# A lower bound that keeps the on-site repulsion, by freezing one spin at a time: 6 electrons in 6 orbitals of dimethylsilane with its Si–C3 bond stretched to 4.15 Å

Dimethylsilane (C₂H₈Si, SMILES C[SiH2]C, with its heavy atoms numbered from the left), with its Si–C3 bond stretched from 1.90 to 4.15 Å. Bond lengths in Å: Si–H8 1.47; C3–H9 1.09. We keep 6 electrons in 6 atom-centred combinations of RHF/cc-pVDZ orbitals, and freeze the other 28. They are 1 = sp(C3→H9), 2 = s(H9), 3 = sp(Si→H8), 4 = s(H8), 5 = sp(Si→C3), 6 = sp(C3→Si). Only the Coulomb integrals (pp|qq) and the larger exchange integrals (pq|pq) are kept, and the mean field of the others is included in h.

H = Σ h_pq E_pq + ½ Σ (pq|rs) (E_pq E_rs − δ_qr E_ps), where E_pq = a†_p↑ a_q↑ + a†_p↓ a_q↓. It is defined by these rounded integrals, in units of 10 millihartree, with h_pq = h_qp and (pq|rs) = (qp|rs) = (rs|pq). Any others are zero.
h11 = −190, h22 = −154, h33 = −136, h44 = −149, h55 = −135, h66 = −174, h12 = −40, h16 = −5, h25 = −1, h26 = 1, h34 = −29, h35 = −6, h56 = −4
(11|11) = 80, (11|22) = 50, (11|33) = 12, (11|44) = 11, (11|55) = 16, (11|66) = 55, (22|22) = 80, (22|33) = 11, (22|44) = 9, (22|55) = 13, (22|66) = 34, (33|33) = 48, (33|44) = 40, (33|55) = 34, (33|66) = 14, (44|44) = 77, (44|55) = 26, (44|66) = 12, (55|55) = 39, (55|66) = 18, (66|66) = 55
(16|16) = 5, (35|35) = 3

Proved bounds are rounded outwards, gaps and percentages come from the printed bounds, and a number after “at most” is rounded up. Means, estimates and other approximate numbers below are rounded one at a time, so a list of them can miss its exact total in the last digit, and one that shows as zero may just be small.

The aim is to bound the lowest energy E of 6 electrons from below, by an argument whose matrices have only one row for each orbital. Write n1 = E_11, T12 = E_12 + E_21 and so on, and |A|² = A†A.

## A trial state

For an upper bound use a Gutzwiller state ψ. Start from the determinant with these molecular orbitals, given as unnormalized combinations of orbitals 1 to 6:
two electrons in each of (47, 50, 0, 0, −1, 1), (0, 0, 36, 50, 5, −3) and (0, −1, 2, 1, 13, 50)
Expand it in occupations of the original orbitals, and multiply each term by g_p for every doubly occupied p, with g = (1, 0.7, 1, 0.7, 0.9, 0.1).
Summing exactly over its 400 determinants gives, for the occupations and the main hops,
⟨n1⟩ ≈ 1.10, ⟨n2⟩ ≈ 0.90, ⟨n3⟩ ≈ 0.87, ⟨n4⟩ ≈ 1.13, ⟨n5⟩ ≈ 0.96, ⟨n6⟩ ≈ 1.05, ⟨T12⟩ ≈ 1.96, ⟨T16⟩ ≈ 0.05, ⟨T34⟩ ≈ 1.94, ⟨T35⟩ ≈ 0.24
The one-electron part of H has the mean −1085.56 and the repulsion 380.49, both rounded up, so E ≤ −705.07.

## Dropping the fluctuations

Measure the charges from round values near their means, δn = n − (1.1, 0.9, 0.9, 1.1, 1, 1), and let W = ½ Σ (pp|qq) δn_p δn_q, summed over all p and q. Each exchange integral contributes ½ (pq|pq)(T_pq² − n_p − n_q) to H. Centre its square in the same way, and let
X = 2.5(T16 − 0.1)² + 1.5(T35 − 0.2)²
Then
H − W − X = −549.42 − 5.6 n1 − 0.2 n2 − 3.2 n3 − 8.6 n4 − 10.5 n5 − 14.1 n6 − 40 T12 − 4.5 T16 − T25 + T26 − 29 T34 − 5.4 T35 − 4 T56
Call the matrix of this one-electron operator F. Its eigenvalues, rounded down and checked exactly, are −43.27, −35.58, −16.5, −8.07, 23.69 and 37.49. The Coulomb matrix (pp|qq) is positive definite, so dropping W and X and filling the lowest levels gives Onsager's bound, E ≥ −549.42 − 2·43.27 − 2·35.58 − 2·16.5 = −740.12.

That is about 35.05 below the upper bound, and ⟨W⟩ in ψ accounts for 24.38 of it, because hopping keeps the charges fluctuating:
⟨δn1²⟩ ≈ 0.41, ⟨δn2²⟩ ≈ 0.41, ⟨δn3²⟩ ≈ 0.41, ⟨δn4²⟩ ≈ 0.41, ⟨δn5²⟩ ≈ 0.11, ⟨δn6²⟩ ≈ 0.09

## How much on-site repulsion can be kept

The next argument can handle on-site terms ½ u_p δn_p², so take as much of them out of W as leaves the rest a sum of squares. Then Σ u_p c_p² can't exceed Σ (pp|qq) c_p c_q for any charges c that add up to zero. The tightest limits from moving one charge between two orbitals, along with the tightest for each orbital, are
u1 + u2 ≤ 60, u1 + u6 ≤ 25, u3 + u4 ≤ 45, u3 + u5 ≤ 19, u5 + u6 ≤ 58
W is smallest on a pattern of charges near c = (−1, 0, 4, −1, −4, 2), which gives the limit u1 + 16 u3 + u4 + 16 u5 + 4 u6 ≤ 291.
Each unit of u_p gains about ½ ⟨δn_p²⟩, and the estimates here use unrounded values. Equal values can go up to about 7.6, for an estimated gain of 6.9. By this estimate, it is better to spend where the fluctuation is largest for its coefficient in these limits. Within the limits from every possible c, we maximize a weighted sum of the √(u_p + ū), where ū is the limit for equal values. We try weighting by the fluctuations, and then by how fast each u_p raises the next argument's bound, and keep the u with the higher bound. Tuning numerically gives
u = (4, 44, 2, 36, 7, 10), with an estimated gain of 18.4.
With these values, the rest of W is smallest on a pattern of charges near c = (−2, 1, 2, −1, −2, 2), which gives the limit 4 u1 + u2 + 4 u3 + u4 + 4 u5 + 4 u6 ≤ 183.
The δn add up to zero, so eliminate δn6 from W′ = W − ½ Σ u_p δn_p² and complete the square in each of the others in turn. The weights are about 5.5, 4.9, 14, 3.4 and 1.1, all positive, so W′ ≥ 0, and dropping it leaves a Hubbard model.

## Freezing one spin at a time

Let z_p = n_p − 1 and s_pσ = 2 a†_pσ a_pσ − 1, which is ±1. Then ½ u_p z_p² = Δ_p (1 + s_p↑ s_p↓), with Δ = u/4. Following Langer and Mattis, give half of this interaction to each spin. The up electrons then move in a potential ±Δ_p that the down electrons set:
K↑ = Σ M_pq (a†_p↑ a_q↑ − ½ δ_pq), with M_pq = f_pq + δ_pq Δ_p s_p↓,
and likewise for K↓. Off the diagonal, f = F. On it, f_pp = F_pp − u_p z̄_p − μ − v_p, where z̄ = z − δn is roughly the mean of z, and μ is a chemical potential, which is tuned, and usually puts zero between the filled and empty eigenvalues of f, or near a half-filled one. The terms v_p z_p are held back to cancel ones that the squares will produce, so v is adjusted to match those, both before and after the squares are rounded. Take
Δ = (1, 11, 0.5, 9, 1.75, 2.5)
z̄ = (0.1, −0.1, −0.1, 0.1, 0, 0)
μ = −12
v = (−0.1, 1, 0.1, −1.4, 0.4, −0.7)
Then f has the diagonal (6.1, 15.2, 8.9, 1.2, 1.1, −1.4). The constant gains tr F + Σ Δ + ½ Σ u z̄² + μ Σ z, and becomes −549.42 − 42.2 + 25.75 + 0.43 = −565.44. So
H ≥ K↑ + K↓ − 565.44 − 0.1 z1 + z2 + 0.1 z3 − 1.4 z4 + 0.4 z5 − 0.7 z6

For two vectors χ and φ, let C = Σ χ_p a_p↑ and B = Σ (Mφ)_p a_p↑. The s_p↓ commute with every a_q↑, so B†B + BB† is just |Mφ|², and the terms with six fermion operators cancel between these two squares:
|wC + B|² + |wC† − B†|² = w² |χ|² + |Mφ|² + w ([C†, B] + [B†, C])
If the χ and φ run over dual bases, the commutators add up to 4K↑. Since s² = 1, |Mφ|² = φ·Qφ + 2 Σ Δ_p φ_p (fφ)_p s_p↓, where Q = f² + Δ². So, dividing by 4w and adding the two spins,
K↑ + K↓ ≥ −Σ (w |χ|² + φ·Qφ/w)/2 − Σ r_p z_p, with r_p = Δ_p Σ φ_p (fφ)_p/w,
where the unlabelled sums run over the basis, and each member has its own w > 0. Call the first sum the cost. The lower triangle of Q, rounded, is
1: 1658
2: −857, 1954
3: 0, 5, 950
4: 0, 0, −293, 923
5: 58, −20, −54, 157, 50
6: −61, 198, 22, 0, 0, 45

## Choosing the basis

The simplest choice makes χ = φ each orbital in turn, with w = √Q_pp. The cost is then about 40.7 + 44.2 + 30.8 + 30.4 + 7.1 + 6.7 = 159.9, which would give about −725.3 if the terms in z still cancelled. That wastes the off-diagonal part of Q. Replacing the basis vector φ⁽ᵏ⁾ by φ⁽ᵏ⁾ − x φ⁽ʲ⁾, and χ⁽ʲ⁾ by χ⁽ʲ⁾ + x χ⁽ᵏ⁾, keeps the bases dual. To second order it is best at x = Q_jk/(w_j (w_j + w_k)), where it gains Q_jk²/(2 w_j w_k (w_j + w_k)). These are the pairs with a Q_jk that is not rounded to zero, or the twelve largest if there are more, worked out from the unrounded Q.

| j, k | x | estimated gain |
| --- | --- | --- |
| 1, 2 | −0.25 | 2.40 |
| 1, 5 | 0.03 | 0.12 |
| 1, 6 | −0.03 | 0.14 |
| 2, 3 | 0.00 | 0.00 |
| 2, 5 | −0.01 | 0.01 |
| 2, 6 | 0.09 | 1.29 |
| 3, 4 | −0.16 | 0.75 |
| 3, 5 | −0.05 | 0.18 |
| 3, 6 | 0.02 | 0.03 |
| 4, 5 | 0.14 | 1.52 |

No basis can bring the cost below the trace of √Q, which is about 153.0. That is reached when Σ w χχᵀ = √Q, so take the χ from completing squares in √Q, which to first order gives the x above. We choose the basis before the last adjustment of v, and so with a Q slightly different from the one shown. The dual vectors φ form a triangular matrix. Round it to one decimal, move entries below its diagonal by 0.1 where that lowers the cost, and drop those that gain almost nothing. The χ are then the exact duals of the φ, and are shown rounded. Each w is near √(φ·Qφ/|χ|²), and each cost (w |χ|² + φ·Qφ/w)/2 is rounded up.

| φ | χ | φ·Qφ | w | cost |
| --- | --- | --- | --- | --- |
| (1, 0, 0, 0, 0, 0) | (1, −0.3, 0, 0, 0, −0.03) | 1658.5 | 39 | 42.54 |
| (0.3, 1, 0, 0, 0, 0) | (0, 1, 0, 0, 0, 0.1) | 1589 | 40 | 40.07 |
| (0, 0, 1, 0, 0, 0) | (0, 0, 1, −0.2, −0.02, 0) | 950 | 30 | 31.44 |
| (0, 0, 0.2, 1, 0, 0) | (0, 0, 0, 1, 0.1, 0) | 844.3 | 29 | 29.21 |
| (0, 0, 0, −0.1, 1, 0) | (0, 0, 0, 0, 1, 0) | 28.35 | 5.3 | 5.33 |
| (0, −0.1, 0, 0, 0, 1) | (0, 0, 0, 0, 0, 1) | 25.44 | 5 | 5.05 |

They give r ≈ (−0.130, 0.994, 0.054, −1.407, 0.363, −0.750). Since |z_p| ≤ 1, what is left of Σ (v_p − r_p) z_p is at least −0.18. Hence
E ≥ −565.44 − 42.54 − 40.07 − 31.44 − 29.21 − 5.33 − 5.05 − 0.18 = −719.26
which closes 60% of the gap between Onsager's bound and the upper bound.

## Where the slack is

The lower bound is at most 14.19 below the upper bound. Evaluating each nonnegative part in ψ shows where that slack lies.

| part | slack |
| --- | --- |
| W′, the repulsion that was dropped | 5.96 |
| X, the exchange squares | 3.99 |
| the squares of the first row | 0.71 |
| the squares of the second row | 0.42 |
| the squares of the third row | 0.47 |
| the squares of the fourth row | 0.31 |
| the squares of the fifth row | 1.39 |
| the squares of the sixth row | 0.71 |
| rounding, and the leftover terms in z | 0.21 |
| rounding of the total and of the rows above | 0.02 |

## Result

So −719.26 ≤ E ≤ −705.07 is proved for this Hamiltonian. The window is 14.19 wide (about 142 millihartree). Diagonalizing in floating point gives E ≈ −705.84, which isn't part of the proof.